Which solvable potential comes closest to a donor with a Gaussian central cell?

In the continuum in three dimensions, H = −½∇² + V(r) in atomic units, with V(r) = −1/r − 2e^(−4r²). With n radial nodes, bound the levels (n = 2, ℓ = 1), (n = 0, ℓ = 4), (n = 3, ℓ = 0) and (n = 2, ℓ = 3) by pointwise comparison with solvable potentials. Errors, in brackets, are relative to the binding energy.

Bounds are rounded outwards (lower ones down, upper ones up). Errors and the gap come from the printed numbers; errors marked "under" are worst cases, rounded up.

Let U be V plus the centrifugal term. If U − W ≥ c everywhere, min–max puts each level above c plus W's level, and U − W ≤ c puts it below. Each c is proved in interval arithmetic, for rounded parameters. Only some of the forms tried are listed. On each side the last is the best, leaving aside any that barely improves on a simpler one. Errors are measured from the middle of the node count's interval.

For n = 2, ℓ = 1, U = −1/r − 2e^(−4r²) + 1/r², and a validated node count gives −0.031395 < E < −0.031394.
- The Kratzer form, W = ½[s(s − 1)/r² − b/r], has the level ½[−b²/(2n + 2s)²]. With s = 1.86 and b = 1.95: W = 0.7998/r² − 0.975/r and U − W ≥ −0.00079, tightest at r ≈ 16. Adding ½[−(1.95/7.72)²] ≈ −0.03190 gives E ≥ −0.0327 (4.2%).
- The oscillator form, W = ½[s(s − 1)/r² + b²r²], has the level ½[b(4n + 2s + 1)]. With s = 2 and b = 0.00361: W = 1/r² + 0.00000651605r² and U − W ≤ −0.03529, tightest at r ≈ 43. Adding ½[0.00361·13] ≈ 0.02347 gives E ≤ −0.0118 (62%).
- Coulomb, with s = 2 and b = 2: W = 1/r² − 1/r and U − W ≤ 0, tightest at r = ∞. Adding ½[−(2/8)²] ≈ −0.031250 gives E ≤ −0.03125 (0.46%).
- From above, the search found no gain from moving s away from 2 in the Coulomb and oscillator forms.
The gap is 4.6%. At the radii below, the best upper curve is within 10⁻¹² of U. This is how far the other lies from it:
r | 2.8 | 12 | 24 | 31 | 39
probability inside r | 2% | 15% | 52% | 86% | 98%
Kratzer, below | 0.01740 | 0.00010 | 0.00010 | 0.00019 | 0.00028

For n = 0, ℓ = 4, U = −1/r − 2e^(−4r²) + 10/r², and a validated node count gives −0.0200000001 < E < −0.0199999999.
- Kratzer, with s = 4.95 and b = 1.96: W = 9.77625/r² − 0.98/r and U − W ≥ −0.000447, tightest at r ≈ 22. Adding ½[−(1.96/9.9)²] ≈ −0.0195980002 gives E ≥ −0.020046 (0.23%).
- Oscillator, with s = 5 and b = 0.00611: W = 10/r² + 0.00001866605r² and U − W ≤ −0.05013, tightest at r ≈ 30. Adding ½[0.00611·11] ≈ 0.03361 gives E ≤ −0.0165 (18%).
- Coulomb, with s = 5 and b = 2: W = 10/r² − 1/r and U − W ≤ 0, tightest at r = ∞. Adding ½[−(2/10)²] ≈ −0.020000000000 gives E ≤ −0.02000000000 (under 5×10⁻⁷%).

For n = 3, ℓ = 0, U = −1/r − 2e^(−4r²), and a validated node count gives −0.03364 < E < −0.03363.
- Kratzer, with s = 0.64 and b = 2.29: W = −0.1152/r² − 1.145/r and U − W ≥ 0, tightest at r ≈ 0.45 and ∞. Adding ½[−(2.29/7.28)²] ≈ −0.04947 gives E ≥ −0.0495 (47%).
- The Eckart form, W = ½[s(s − 1)α²/sinh²(αr) − bα coth(αr)], has the level ½[−b²/(2n + 2s)² − α²(n + s)²] if b > 2α(n + s)². With α = 0.045, s = 0.85 and b = 2.55: W = −0.00012909375/sinh²(0.045r) − 0.057375 coth(0.045r) and U − W ≥ 0.0288, tightest at r ≈ 0.42. Adding ½[−(2.55/7.7)² − 0.17325²] ≈ −0.06984 gives E ≥ −0.0411 (22%).
- Coulomb, with s = 1 and b = 2: W = −1/r and U − W ≤ 0, tightest at r = ∞. Adding ½[−(2/8)²] ≈ −0.03125 gives E ≤ −0.0312 (7.2%).

For n = 2, ℓ = 3, U = −1/r − 2e^(−4r²) + 6/r², and a validated node count gives −0.0138888894 < E < −0.0138888892.
- Kratzer, with s = 3.94 and b = 1.98: W = 5.7918/r² − 0.99/r and U − W ≥ −0.000121, tightest at r ≈ 42. Adding ½[−(1.98/11.88)²] ≈ −0.013889 gives E ≥ −0.01401 (0.87%).
- Oscillator, with s = 4 and b = 0.0016: W = 6/r² + 0.00000128r² and U − W ≤ −0.02051, tightest at r ≈ 73. Adding ½[0.0016·17] ≈ 0.01360 gives E ≤ −0.0069 (50%).
- Coulomb, with s = 4 and b = 2: W = 6/r² − 1/r and U − W ≤ 0, tightest at r = ∞. Adding ½[−(2/12)²] ≈ −0.013888888889 gives E ≤ −0.01388888888 (under 4×10⁻⁶%).

By these comparisons, the step from (n = 3, ℓ = 0) up to (n = 2, ℓ = 1) is between −0.002 and 0.010, which leaves their order open.